20 + 4 unequal charges on the sphere S² with the logarithmic repulsion −ln r

24 classical particles lie on the unit sphere in ℝ³: 20 of kind A with charge q = 1 and 4 of kind B with charge q = 3. A pair at chord distance r has the energy qq′ times −ln r. Enclose the lowest total energy E₀.

Bounds are rounded outwards (lower ones down, upper ones up). Unless stated otherwise, gaps come from the printed bounds, and shares of the gap are rounded so that they add up.

With t = x·y = 1 − r²/2, two unit charges have f(t) = −½ ln(2 − 2t). The zonal polynomials of S² are P₁ = t, P₂ = (3t² − 1)/2, P₃ = (5t³ − 3t)/2, P₄ = (35t⁴ − 30t² + 3)/8, … By the addition theorem, Σ_ij z_i z_j P_k(t_ij) ≥ 0 for any weights z.

First take z = q. Then any h = Σ c_k P_k ≤ f with c₁, c₂, … ≥ 0 gives E₀ ≥ [1024c₀ − 56h(1)]/2, as Σq = 32 and Σq² = 56. That is the Delsarte–Yudin problem for M = 128/7 ≈ 18.286 equal particles. If their low multipoles vanished, a particle's partners would have Σ t^j = M⟨t^j⟩ − 1, with the uniform average ⟨t^j⟩, that is −1, 5.0952, −1, 2.6571, −1, 1.6122, … The best h of degree m touches f at the nodes t of their Gauss or Radau rule, with weights w, and proves 28 Σ w f. The table uses the unrounded t and w.
m | t (w) | f(t) | lower bound
1 | −0.058 (17.29) | −0.3747 | −181.4
2 | −1 (4.27), 0.251 (13.01) | −0.6931, −0.2018 | −156.5
3 | −0.610 (8.45), 0.470 (8.84) | −0.5847, −0.02916 | −145.53
4 | −1 (1.83), −0.356 (8.54), 0.561 (6.91) | −0.6931, −0.4990, 0.06516 | −142.31
5 | −0.807 (4.36), −0.130 (7.28), 0.614 (5.65) | −0.6424, −0.4078, 0.1299 | −141.05
6 | −1 (0.8), −0.689 (4.62), −0.054 (6.56), 0.627 (5.32) | −0.6931, −0.6088, −0.3729, 0.1460 | −140.85

A single h touches f at the same t for all pairs, whatever their charges. Instead give pairs of the kinds a and b their own h_ab = c_ab + Σ G_k[a, b] P_k ≤ f. If the matrices G_k are positive semidefinite, each multipole term T_k = ½ Σ_ij q_i q_j G_k[a_i, a_j] P_k(t_ij) is nonnegative, and E is a constant plus Σ_pairs qq′(f − h_ab) + Σ T_k. A certificate of degree 4, checked in interval arithmetic, is
h_AA = −0.23035 + 0.6631 P₁ + 0.2847 P₂ + 0.1349 P₃ + 0.0505 P₄
h_AB = −0.23647 + 0.6336 P₁ + 0.247 P₂ + 0.096 P₃ + 0.0259 P₄
h_BB = −0.2463 + 0.6055 P₁ + 0.2143 P₂ + 0.069 P₃ + 0.0133 P₄
The G_k pass an exact positivity test, with determinants 5.8×10⁻⁵, 2.2×10⁻⁶, 9.2×10⁻⁵, 8.4×10⁻⁷. The constant is qq′c_ab for each pair, less ½q² Σ_k G_k[a, a] for each particle:
E₀ ≥ 190 × (−0.23035) + 240 × (−0.23647) + 54 × (−0.2463) − 10 × 1.1332 − 18 × 0.9021 = −141.3893.

Semidefinite programs give the best certificates. The middle columns are the dual optimum's nearest shell with at least 0.05 partners, as t (partners), and are uncertified.
degree | A around A | A around B | B around B | lower bound | seconds
1 | −0.007 (19) | −0.077 (20) | −0.151 (3) | −181.2 | 0.08
2 | 0.321 (14.86) | 0.222 (14.02) | 0.112 (2.7) | −156.1 | 0.1
4 | 0.659 (7.84) | 0.499 (7.5) | 0.328 (1.9) | −141.37 | 0.1
6 | 0.76 (5.01) | 0.547 (6.8) | 0.314 (1.72) | −139.206 | 0.2
8 | 0.78 (4.16) | 0.593 (5.84) | 0.362 (1.23) | −138.7673 | 0.2
13 | 0.781 (3.84) | 0.597 (6.62) | 0.373 (0.51) | −138.7398 | 0.4
22 | 0.781 (3.64) | 0.598 (7.29) | −0.163 (2.36) | −138.7373 | 1.2

The best of 800 numerical descents (point group C2v) has its nearest pairs in these ranges (up to four in a row).
pairs | t (partners) | energy of all such pairs
A around A | 0.82 to 0.76 (3.8), 0.63 to 0.6 (0.4), 0.43 to 0.15 (4.6), 0.02 to −0.01 (0.8) | −45.00548
A around B | 0.62 to 0.59 (5), 0.52 (1), 0.13 to −0.01 (5), −0.07 (1) | −73.19355
B around B | 0.4 (1), −0.15 (1), −0.75 (1) | −20.49277
So −138.7373 ≤ E₀ ≤ −138.6918. Relative to the correlation energy (the 45.21 saved over random positions), the gap is 4.8% with a single h of degree 6, and with matrices 94% at degree 1, 39% at 2, 5.9% at 4, 1.1% at 6, 0.17% at 8, 0.11% at 13 and 0.10% at 22.

From unrounded values, the last gap comes from f − h on AA pairs (29%), f − h on AB pairs (14%), T₆ (14%), T₈ (11%) and other terms, each no larger (32% in all). In the degree-22 certificate, the top eigenvectors of G₁, G₂, …, times the charges, weight a B 2.81, 2.43, 1.89, 1.24, 0.49, −0.28, −1.03 times as much as an A, against the charge ratio 3.